The hyperfine ground state of a donor with 25 nuclei

A spin 1/2, S₁, has H = Σ A S₁·I (model values, MHz) with 1 × ³¹P (I = 1/2, A = 20), 4 × ²⁹Si (I = 1/2, A = 15), 4 × ²⁹Si (I = 1/2, A = 8), 4 × ²⁹Si (I = 1/2, A = 5) and 12 × ²⁹Si (I = 1/2, A = 1). Bound the lowest energy E₀.

Bounds are rounded outwards (lower ones down, upper ones up), term by term in the sums for δ. Errors come from the printed bounds.

E₀ is at least the sum of the minima of H's parts, and for spins a ≤ b a dot product lies between −a(b+1) and ab. Nucleus by nucleus, E₀ ≥ −20×(1/2)×(1/2 + 1) − 4×15×(1/2)×(1/2 + 1) − 4×8×(1/2)×(1/2 + 1) − 4×5×(1/2)×(1/2 + 1) − 12×1×(1/2)×(1/2 + 1) = −108.

Call the groups' total spins S₂ to S₆. A star of bonds has no sign problem, so by Perron–Frobenius the ground state has each at its largest size, K = 1/2 for S₂, 4×1/2 = 2 for S₃, 4×1/2 = 2 for S₄, 4×1/2 = 2 for S₅ and 12×1/2 = 6 for S₆. Lieb–Mattis gives its total spin, S = |1/2 + 2 + 2 + 2 + 6 − 1/2| = 12. The collinear state gives E₀ ≤ −(1/2)×(20×1/2 + 15×2 + 8×2 + 5×2 + 1×6) = −36, and group by group E₀ ≥ −20×(1/2)×(1/2 + 1) − 15×(1/2)×(2 + 1) − 8×(1/2)×(2 + 1) − 5×(1/2)×(2 + 1) − 1×(1/2)×(6 + 1) = −60.5.

Slice the couplings into nested layers, each with one coupling to a sum of spins S(…):
  5 S₁·S₂ ≥ −5×(1/2)×(1/2 + 1) = −3.75
  7 S₁·S(2,3) ≥ −7×(1/2)×(5/2 + 1) = −12.25
  3 S₁·S(2,3,4) ≥ −3×(1/2)×(9/2 + 1) = −8.25
  4 S₁·S(2,3,4,5) ≥ −4×(1/2)×(13/2 + 1) = −15
  S₁·S(2…6) ≥ −1×(1/2)×(25/2 + 1) = −6.75
So E₀ ≥ −46.

For spin 1/2 and A > 0 the ground state has every group up and the central spin down, mixed with single flip-flops. Its energy is −ΣAK/2 − δ, where the secular equation reads δ = Σ A²K/(2ΣAK + 2δ − A). Here 2ΣAK = 144 and A²K = 20²×1/2 = 200, 15²×2 = 450, 8²×2 = 128, 5²×2 = 50, 1²×6 = 6. The right side falls with δ, so upper and lower bounds alternate, starting from half the largest A:
  δ ≤ 10 gives δ ≥ 200/144 + 450/149 + 128/156 + 50/159 + 6/163 ≥ 1.388 + 3.02 + 0.82 + 0.314 + 0.036 = 5.578
  δ ≥ 5.578 gives δ ≤ 200/135.156 + 450/140.156 + 128/147.156 + 50/150.156 + 6/154.156 ≤ 1.48 + 3.211 + 0.87 + 0.333 + 0.039 = 5.933
  δ ≤ 5.933 gives δ ≥ 200/135.866 + 450/140.866 + 128/147.866 + 50/150.866 + 6/154.866 ≥ 1.472 + 3.1945 + 0.8656 + 0.3314 + 0.0387 = 5.9022
  δ ≥ 5.9022 gives δ ≤ 200/135.8044 + 450/140.8044 + 128/147.8044 + 50/150.8044 + 6/154.8044 ≤ 1.4728 + 3.196 + 0.8661 + 0.3316 + 0.0388 = 5.9053
So E₀ ≥ −(144/4 + 5.9053) = −41.9053, and E₀ ≤ −41.9022.

From above, couple spins of sizes a and b to c (a ⊗ b → c), step by step. In a coupled state Sᵢ acts as gᵢS(X) (projection theorem), with g = 1 at first. Joining X to Y adds the energy G times the product S(X)·S(Y), where G = Σ A gᵢgⱼ over the bonds between them:
  Align S(2,3,4,5) to 13/2: g = 1/13 for spin 1/2 and 4/13 for spin 2.
  S₁ with S(2,3,4,5), 1/2 ⊗ 13/2 → 6: product (42 − 0.75 − 48.75)/2 = −3.75, G = 20×(1/13) + 15×(4/13) + 8×(4/13) + 5×(4/13) = 132/13, energy −495/13; g scales by (0.75 − 3.75)/42 = −1/14 and 15/14.
  S(1…5) with S₆, 6 ⊗ 6 → 12: product (156 − 42 − 42)/2 = 36, G = 1×(−1/14) = −1/14, energy −18/7.
So E₀ ≤ −495/13 − 18/7 = −3699/91, with S = 12.

Diagonalizing 6 states certifies −41.9048 ≤ E₀ ≤ −41.9047 MHz. Measured from the upper end, and relative to the 5.9047 that it gains below the collinear state, the errors are 1119% for nuclei, 315% for groups, 69% for layers, 0.010% for δ's lower bound on E₀ and 21% for the coupled state. At total Sᶻ = 12, ⟨Sᶻ⟩ ≈ −0.423 for S₁, 0.480 for S₂, 1.958 for S₃, 1.989 for S₄, 1.996 for S₅ and 6.000 for S₆.